Choosing moments to bound the energy of a seven-site piece of the triangular lattice in the Hubbard model

The sites, with one orbital each, lie on a triangular grid:

 1   2
   3   4   5
 6   7

The 10 nearest-neighbour bonds are 1–2–3–4–5, 6–7, 1–3, 2–4, 3–6, 3–7 and 4–7. The Hamiltonian is H = −t Σ hᵢⱼ + U Σ nᵢ↑nᵢ↓, where hᵢⱼ = Σσ (c†ᵢσ cⱼσ + h.c.) hops along a bond. Here t = 1 and U = 4, so energies are in units of t.

E₀ is the lowest energy of this finite lattice model with six electrons. Which of 11 families of constraints raise a lower bound on it most cheaply?

Bounds are rounded outwards (lower ones down, upper ones up). Unless stated otherwise, gaps and percentages come from the printed numbers.

The one-electron levels are −3.281, −1, −0.772, 0.512, 1, 1.541 and 2, so six free electrons close a shell below a gap of 1.284, at a total of −10.11. With the interaction, the best determinant found, which breaks spin symmetry with |n↑ − n↓| up to 0.88, gives E₀ ≤ −5.6536, and a Lanczos vector of spin 0 over 1225 determinants gives E₀ ≤ −6.5960. Their difference, 0.9424, serves as the correlation energy.

A ground state makes the matrix ⟨A†B⟩ positive semidefinite for A, B in any list of operators, and has ⟨A†(Σnᵢ − 6)⟩ = 0, so the least ⟨H⟩ under these conditions is a lower bound. The first list has 1, cᵢσ, nᵢ, nᵢ↑nᵢ↓, cᵢ↑cᵢ↓, the spins Sᵢ and their adjoints. Averaging over spin rotations and the symmetry (1↔6, 2↔7) leaves 99 unknown moments, and the bound is −10.1066, which up to rounding is no better than dropping the interaction. No state has the optimal moments found. They make site 4 empty, single and double with probabilities p₀ = 0.043, p₁ = 0.957 and p₂ = 0.000, for which Cauchy–Schwarz limits √(⟨h₂₄⟩² + ⟨h₃₄⟩² + ⟨h₄₅⟩² + ⟨h₄₇⟩²) to √(8p₁)(√p₀ + √p₂) = 0.57, yet they have √(0.651² + 0.523² + 1.679² + 0.651²) = 1.98.

At site 2 the equations of motion are
  [c₂↑, H] = −c₁↑ − c₃↑ − c₄↑ + 4n₂↓c₂↑,
  [n₂↓c₂↑, H] = 4n₂↓c₂↑ − (n₂↓c₁↑ − S⁻₂c₁↓ + c†₁↓c₂↑c₂↓) − (n₂↓c₃↑ − S⁻₂c₃↓ + c†₃↓c₂↑c₂↓) − (n₂↓c₄↑ − S⁻₂c₄↓ + c†₄↓c₂↑c₂↓).
They suggest some of these 11 candidates, each taken together with adjoints, spin-rotated images and i ↔ j:
- Hubbard operators: nᵢ↓cᵢ↑ on the 7 sites
- bond hops: c†ᵢσ cⱼσ′ on the 10 bonds
- spin-dressed electrons: Sᶻᵢcⱼ↑ + S⁻ᵢcⱼ↓ on the 10 bonds
- charge-dressed electrons: nᵢcⱼ↑ on the 10 bonds
- pair-dressed holes: c†ⱼ↓cᵢ↑cᵢ↓ on the 10 bonds
- spin-3/2 operators: S⁺ᵢcⱼ↓ on the 10 bonds
- spin twists: Sᵢ×Sⱼ on the 10 bonds
- distant spin dressings: Sᶻᵢcₖ↑ + S⁻ᵢcₖ↓ on the 9 pairs i, k two bonds apart
- distant hops: c†ᵢσ cₖσ′ on the 9 pairs i, k two bonds apart
- two-site density matrices: ρ ⪰ 0 on the 10 bonds
- three-site density matrices: ρ ⪰ 0 on the 16 connected triples

Each round tries every candidate left. The table gives the share of the remaining gap that it closes, and in brackets the moments that it adds. Of those that close at least 2% and a third of the round's largest share, the best per added moment is kept. A row ends when its family is kept. We stop after six rounds. Figures for sets whose bounds aren't printed use unrounded values.

candidate | round 1 | round 2 | round 3 | round 4 | round 5 | round 6
Hubbard operators | 86% (37) | 76% (19)
bond hops | 80% (161) | 68% (149) | 11% (149) | 10% (116) | 3% (92) | 9% (64)
spin-dressed electrons | 0% (155) | 35% (137) | 57% (177)
charge-dressed electrons | 48% (149) | 24% (131) | 17% (171) | 25% (249) | 22% (306) | 42% (384)
pair-dressed holes | 49% (138) | 19% (126) | 10% (178) | 25% (254) | 23% (318)
spin-3/2 operators | 0% (135) | 3% (123) | 0% (123) | 12% (37) | 1% (4) | 0.1% (4)
spin twists | 0% (25) | 2% (25) | <0.1% (25) | 3% (25) | 0% (25) | 0% (25)
distant spin dressings | 0% (130) | 7% (130) | 37% (154) | 51% (251)
distant hops | 0.2% (149) | 16% (149) | 0% (139) | 9% (112) | 0.3% (89) | 1% (81)
two-site density matrices | 42% (18)
three-site density matrices | 77% (636) | 60% (618) | 30% (602) | 37% (496) | 20% (470) | 32% (364)

round | added | moments | largest block | seconds for the kept set | E₀ ≥ | gap/correlation energy
1 | two-site density matrices | 117 | 10 | 0.09 | −8.6395 | 217%
2 | Hubbard operators | 136 | 10 | 0.1 | −7.0764 | 51%
3 | spin-dressed electrons | 313 | 22 | 0.1 | −6.8029 | 22%
4 | distant spin dressings | 564 | 32 | 0.4 | −6.6976 | 11%
5 | pair-dressed holes | 882 | 44 | 0.9 | −6.6740 | 8.3%
6 | charge-dressed electrons | 1266 | 56 | 1.8 | −6.6412 | 4.8%

The spin-dressed electrons work together with the two-site density matrices: they raise the bound by under 0.001 in round 1, but by 0.713 in round 2. Once the Hubbard operators are in, the gain from bond hops falls from 1.395 to 0.051. Leaving one family out of the final set multiplies its gap by 1.00 (two-site density matrices), 8.1 (Hubbard operators), 4.3 (spin-dressed electrons), 2.1 (distant spin dressings), 1.75 (pair-dressed holes) and 1.73 (charge-dressed electrons).

Here are some uncertified moments of the optima found, beside the symmetry-averaged trial state's. Spin correlations are left out where the energy needn't fix them yet.

moment | round 1 | round 2 | round 6 | trial state
⟨n₁⟩ | 0.884 | 0.876 | 0.868 | 0.865
⟨n₂⟩ | 0.868 | 0.842 | 0.828 | 0.828
⟨n₃⟩ | 0.777 | 0.730 | 0.713 | 0.707
⟨n₄⟩ | 0.871 | 0.869 | 0.929 | 0.937
⟨n₅⟩ | 0.848 | 0.964 | 0.965 | 0.970
⟨n₁↑n₁↓⟩ | 0.043 | 0.054 | 0.068 | 0.070
⟨n₂↑n₂↓⟩ | 0.037 | 0.063 | 0.074 | 0.076
⟨n₃↑n₃↓⟩ | 0.015 | 0.071 | 0.073 | 0.076
⟨n₄↑n₄↓⟩ | 0.038 | 0.075 | 0.101 | 0.104
⟨n₅↑n₅↓⟩ | 0.035 | 0.038 | 0.062 | 0.065
⟨h₁₂⟩ | 1.173 | 1.119 | 1.207 | 1.232
⟨h₁₃⟩ | 0.906 | 0.869 | 0.832 | 0.831
⟨h₂₃⟩ | 0.791 | 0.820 | 0.857 | 0.865
⟨h₂₄⟩ | 0.984 | 0.730 | 0.590 | 0.560
⟨h₃₄⟩ | 0.772 | 0.581 | 0.526 | 0.523
⟨S₁·S₂⟩ | – | – | −0.340 | −0.346
⟨S₁·S₃⟩ | – | – | −0.104 | −0.099
⟨S₂·S₃⟩ | – | – | −0.094 | −0.096
⟨S₂·S₄⟩ | – | – | −0.079 | −0.074

The mean occupations per one-electron orbital, each rounded on its own, are:

level | round 1 | round 2 | round 6 | trial state
−3.281 | 1.954 | 1.963 | 1.907 | 1.908
−1.000 | 1.997 | 1.712 | 1.774 | 1.787
−0.772 | 1.877 | 1.560 | 1.686 | 1.688
0.512 | 0.067 | 0.422 | 0.311 | 0.293
1.000 | 0.003 | 0.260 | 0.171 | 0.170
1.541 | 0.030 | 0.063 | 0.049 | 0.046
2.000 | 0.073 | 0.019 | 0.102 | 0.107

With the multipliers checked in interval arithmetic, the families kept give −6.6412 ≤ E₀ ≤ −6.5960. For other values of U, here is the bracket with the first list and Hubbard operators, and the share of it that one more family closes.

U | −8 | −2 | 1 | 2 | 8 | 16
E₀ ≤ | −27.044 | −13.191 | −8.926 | −7.967 | −5.169 | −4.123
E₀ ≥ | −27.789 | −13.398 | −8.985 | −8.163 | −5.986 | −5.048
bond hops | 3% | 2% | 2% | 4% | 12% | 10%
spin-dressed electrons | 13% | 28% | 56% | 57% | 58% | 58%
charge-dressed electrons | 39% | 31% | 27% | 21% | 18% | 22%
pair-dressed holes | 18% | 17% | 12% | 10% | 7% | 6%
spin-3/2 operators | 0% | 0% | 0% | 0% | 0% | 0%
spin twists | 0% | 0% | 0% | 0% | 0% | 0%
distant spin dressings | 3% | 21% | 33% | 34% | 40% | 43%
distant hops | 0% | 0% | 0% | 0% | 0% | 0%
two-site density matrices | 1% | 1% | 0.1% | 0.3% | 9% | 20%
three-site density matrices | 37% | 21% | 17% | 22% | 44% | 56%